The hyperfine ground state of a donor with 107 nuclei

A spin 1/2, S₁, has H = Σ A S₁·I (model values, MHz) with 1 × ³¹P (I = 1/2, A = 60), 4 × ²⁹Si (I = 1/2, A = 40), 6 × ²⁹Si (I = 1/2, A = 20), 12 × ²⁹Si (I = 1/2, A = 15), 12 × ²⁹Si (I = 1/2, A = 12), 24 × ²⁹Si (I = 1/2, A = 5), 24 × ²⁹Si (I = 1/2, A = 4) and 24 × ²⁹Si (I = 1/2, A = 2). Bound the lowest energy E₀.

Bounds are rounded outwards (lower ones down, upper ones up), term by term in the sums for δ. Errors come from the printed bounds.

E₀ is at least the sum of the minima of H's parts, and for spins a ≤ b a dot product lies between −a(b+1) and ab. Nucleus by nucleus, E₀ ≥ −60×(1/2)×(1/2 + 1) − 4×40×(1/2)×(1/2 + 1) − 6×20×(1/2)×(1/2 + 1) − 12×15×(1/2)×(1/2 + 1) − 12×12×(1/2)×(1/2 + 1) − 24×5×(1/2)×(1/2 + 1) − 24×4×(1/2)×(1/2 + 1) − 24×2×(1/2)×(1/2 + 1) = −696.

Call the groups' total spins S₂ to S₉. A star of bonds has no sign problem, so by Perron–Frobenius the ground state has each at its largest size, K = 1/2 for S₂, 4×1/2 = 2 for S₃, 6×1/2 = 3 for S₄, 12×1/2 = 6 for S₅, 12×1/2 = 6 for S₆, 24×1/2 = 12 for S₇, 24×1/2 = 12 for S₈ and 24×1/2 = 12 for S₉. Lieb–Mattis gives its total spin, S = |1/2 + 2 + 3 + 6 + 6 + 12 + 12 + 12 − 1/2| = 53. The collinear state gives E₀ ≤ −(1/2)×(60×1/2 + 40×2 + 20×3 + 15×6 + 12×6 + 5×12 + 4×12 + 2×12) = −232, and group by group E₀ ≥ −60×(1/2)×(1/2 + 1) − 40×(1/2)×(2 + 1) − 20×(1/2)×(3 + 1) − 15×(1/2)×(6 + 1) − 12×(1/2)×(6 + 1) − 5×(1/2)×(12 + 1) − 4×(1/2)×(12 + 1) − 2×(1/2)×(12 + 1) = −311.

Slice the couplings into nested layers, each with one coupling to a sum of spins S(…):
  20 S₁·S₂ ≥ −20×(1/2)×(1/2 + 1) = −15
  20 S₁·S(2,3) ≥ −20×(1/2)×(5/2 + 1) = −35
  5 S₁·S(2,3,4) ≥ −5×(1/2)×(11/2 + 1) = −16.25
  3 S₁·S(2,3,4,5) ≥ −3×(1/2)×(23/2 + 1) = −18.75
  7 S₁·S(2…6) ≥ −7×(1/2)×(35/2 + 1) = −64.75
  S₁·S(2…7) ≥ −1×(1/2)×(59/2 + 1) = −15.25
  2 S₁·S(2…8) ≥ −2×(1/2)×(83/2 + 1) = −42.5
  2 S₁·S(2…9) ≥ −2×(1/2)×(107/2 + 1) = −54.5
So E₀ ≥ −262.

For spin 1/2 and A > 0 the ground state has every group up and the central spin down, mixed with single flip-flops. Its energy is −ΣAK/2 − δ, where the secular equation reads δ = Σ A²K/(2ΣAK + 2δ − A). Here 2ΣAK = 928 and A²K = 60²×1/2 = 1800, 40²×2 = 3200, 20²×3 = 1200, 15²×6 = 1350, 12²×6 = 864, 5²×12 = 300, 4²×12 = 192, 2²×12 = 48. The right side falls with δ, so upper and lower bounds alternate, starting from half the largest A:
  δ ≤ 30 gives δ ≥ 1800/928 + 3200/948 + 1200/968 + 1350/973 + 864/976 + 300/983 + 192/984 + 48/986 ≥ 1.939 + 3.375 + 1.239 + 1.387 + 0.885 + 0.305 + 0.195 + 0.048 = 9.373
  δ ≥ 9.373 gives δ ≤ 1800/886.746 + 3200/906.746 + 1200/926.746 + 1350/931.746 + 864/934.746 + 300/941.746 + 192/942.746 + 48/944.746 ≤ 2.03 + 3.53 + 1.295 + 1.449 + 0.925 + 0.319 + 0.204 + 0.051 = 9.803
  δ ≤ 9.803 gives δ ≥ 1800/887.606 + 3200/907.606 + 1200/927.606 + 1350/932.606 + 864/935.606 + 300/942.606 + 192/943.606 + 48/945.606 ≥ 2.0279 + 3.5257 + 1.2936 + 1.4475 + 0.9234 + 0.3182 + 0.2034 + 0.0507 = 9.7904
  δ ≥ 9.7904 gives δ ≤ 1800/887.5808 + 3200/907.5808 + 1200/927.5808 + 1350/932.5808 + 864/935.5808 + 300/942.5808 + 192/943.5808 + 48/945.5808 ≤ 2.028 + 3.5259 + 1.2937 + 1.4476 + 0.9235 + 0.3183 + 0.2035 + 0.0508 = 9.7913
So E₀ ≥ −(928/4 + 9.7913) = −241.7913, and E₀ ≤ −241.7904.

From above, couple spins of sizes a and b to c (a ⊗ b → c), step by step. In a coupled state Sᵢ acts as gᵢS(X) (projection theorem), with g = 1 at first. Joining X to Y adds the energy G times the product S(X)·S(Y), where G = Σ A gᵢgⱼ over the bonds between them:
  Align S(2…6) to 35/2: g = 1/35 for spin 1/2, 4/35 for spin 2, 6/35 for spin 3 and 12/35 for spin 6.
  Align S(7,8,9) to 36: g = 1/3.
  S₁ with S(2…6), 1/2 ⊗ 35/2 → 17: product (306 − 0.75 − 323.75)/2 = −9.25, G = 60×(1/35) + 40×(4/35) + 20×(6/35) + 15×(12/35) + 12×(12/35) = 664/35, energy −6142/35; g scales by (0.75 − 9.25)/306 = −1/36 and 37/36.
  S(1…6) with S(7,8,9), 17 ⊗ 36 → 53: product (2862 − 306 − 1332)/2 = 612, G = 5×(−1/36)×(1/3) + 4×(−1/36)×(1/3) + 2×(−1/36)×(1/3) = −11/108, energy −187/3.
So E₀ ≤ −6142/35 − 187/3 < −237.81, with S = 53.

Diagonalizing 9 states certifies −241.7912 ≤ E₀ ≤ −241.7911 MHz. Measured from the upper end, and relative to the 9.7911 that it gains below the collinear state, the errors are 4639% for nuclei, 707% for groups, 206% for layers, <0.01% for δ's lower bound on E₀ and 41% for the coupled state. At total Sᶻ = 53, ⟨Sᶻ⟩ ≈ −0.479 for S₁, 0.496 for S₂, 1.992 for S₃, 2.997 for S₄, 5.997 for S₅, 5.998 for S₆, 11.999 for S₇, 12.000 for S₈ and 12.000 for S₉.